Casimir bounds for a Heisenberg magnet on two triangles that share a side

Site i has spin sᵢ and spin vector Sᵢ (ħ = 1). Enclose the lowest eigenvalue E₀ of
  (a) H = 2S₁·S₂ + 2S₁·S₃ − S₂·S₃ + 2S₂·S₄ + 2S₃·S₄, with all spins 1
  (b) H = 3S₁·S₂ + 3S₁·S₃ + S₂·S₃ + 3S₂·S₄ + 3S₃·S₄, with all spins 3/2
  (c) H = S₁·S₂ + S₁·S₃ + S₂·S₃ + S₂·S₄ + S₃·S₄, with all spins 3/2

(a) Giving each term its own lowest eigenvalue, E₀ ≥ −17. Larger blocks can do better, and the addition of angular momenta solves some of them.

If the spins of two groups of sites add up to p ≥ q, the scalar product of their spin vectors is at least −q(p + 1). Allowing stars (a site with some of its neighbours), write H as the sum of the left sides in
  −S₂·S₃ ≥ −1
  2S₂·(S₁ + S₄) ≥ −2·1·3 = −6
  2S₃·(S₁ + S₄) ≥ −6
So E₀ ≥ −13.

For an upper bound, take the state with
  S₂ + S₃ (spin 2) and S₁ + S₄ (spin 2) coupled to spin 0, with scalar product −6
In a group of sites at its largest spin p, Sᵢ acts as sᵢ/p times the group's spin, and an inner bond gives sᵢsⱼ. This gives ⟨H⟩ = 2·(−3/2) + 2·(−3/2) − 1 + 2·(−3/2) + 2·(−3/2) = −13. The bounds meet, so E₀ = −13.

(b) Term by term, E₀ ≥ −195/4.

Allowing stars, write H as the sum of the left sides in
  3S₂·(S₁ + S₄) ≥ −3·(3/2)·4 = −18
  2S₃·(S₁ + S₄) ≥ −2·(3/2)·4 = −12
  S₃·(S₁ + S₂ + S₄) ≥ −(3/2)·(11/2) = −33/4
The shared terms add up: 2 + 1 = 3 for S₁·S₃, S₃·S₄. So E₀ ≥ −153/4 = −38.25.

Over all pairs of a group with total spin S, Σ Sᵢ·Sⱼ = [S(S+1) − Σ sᵢ(sᵢ+1)]/2. Allowing fully connected groups, write H as the sum of the left sides in
  2S₂·(S₁ + S₄) ≥ −12
  2S₃·(S₁ + S₄) ≥ −12
  S₄·(S₂ + S₃) ≥ −(3/2)·4 = −6
  S₁·S₂ + S₁·S₃ + S₂·S₃ ≥ (3/4 − 3·(15/4))/2 = −21/4
Here 2 + 1 = 3 for S₁·S₂, S₂·S₄, S₁·S₃, S₃·S₄. So E₀ ≥ −141/4 = −35.25. Allowing bipartite blocks (two groups with every bond between them) gains nothing.

For an upper bound, take the state with
  S₁ + S₄ (spin 3) and S₂ + S₃ (spin 3) coupled to spin 0, with scalar product −12
This gives ⟨H⟩ = 3·(−3) + 3·(−3) + 9/4 + 3·(−3) + 3·(−3) = −135/4 = −33.75.

Hence −35.25 ≤ E₀ ≤ −33.75, a gap of 4.4% of the trial energy's depth below the spectrum's mean (at 0). Numerically (uncertified) E₀ ≈ −33.7500, so the lower bound has all of the slack.

(c) Term by term, E₀ ≥ −75/4.

Allowing stars, write H as the sum of the left sides in
  S₂·(S₁ + S₄) ≥ −6
  S₃·(S₁ + S₂ + S₄) ≥ −33/4
So E₀ ≥ −57/4 = −14.25.

Allowing fully connected groups, write H as the sum of the left sides in
  S₄·(S₂ + S₃) ≥ −6
  S₁·S₂ + S₁·S₃ + S₂·S₃ ≥ −21/4
So E₀ ≥ −45/4 = −11.25. Allowing bipartite blocks gains nothing.

For an upper bound, take the state with
  S₁ + S₄ (spin 3) and S₂ + S₃ (spin 3) coupled to spin 0, with scalar product −12
This gives ⟨H⟩ = −3 − 3 + 9/4 − 3 − 3 = −39/4 = −9.75.

Hence −11.25 ≤ E₀ ≤ −9.75, a gap of 15% of the trial energy's depth below the spectrum's mean (at 0). Numerically E₀ ≈ −9.7500, so the lower bound has all of the slack.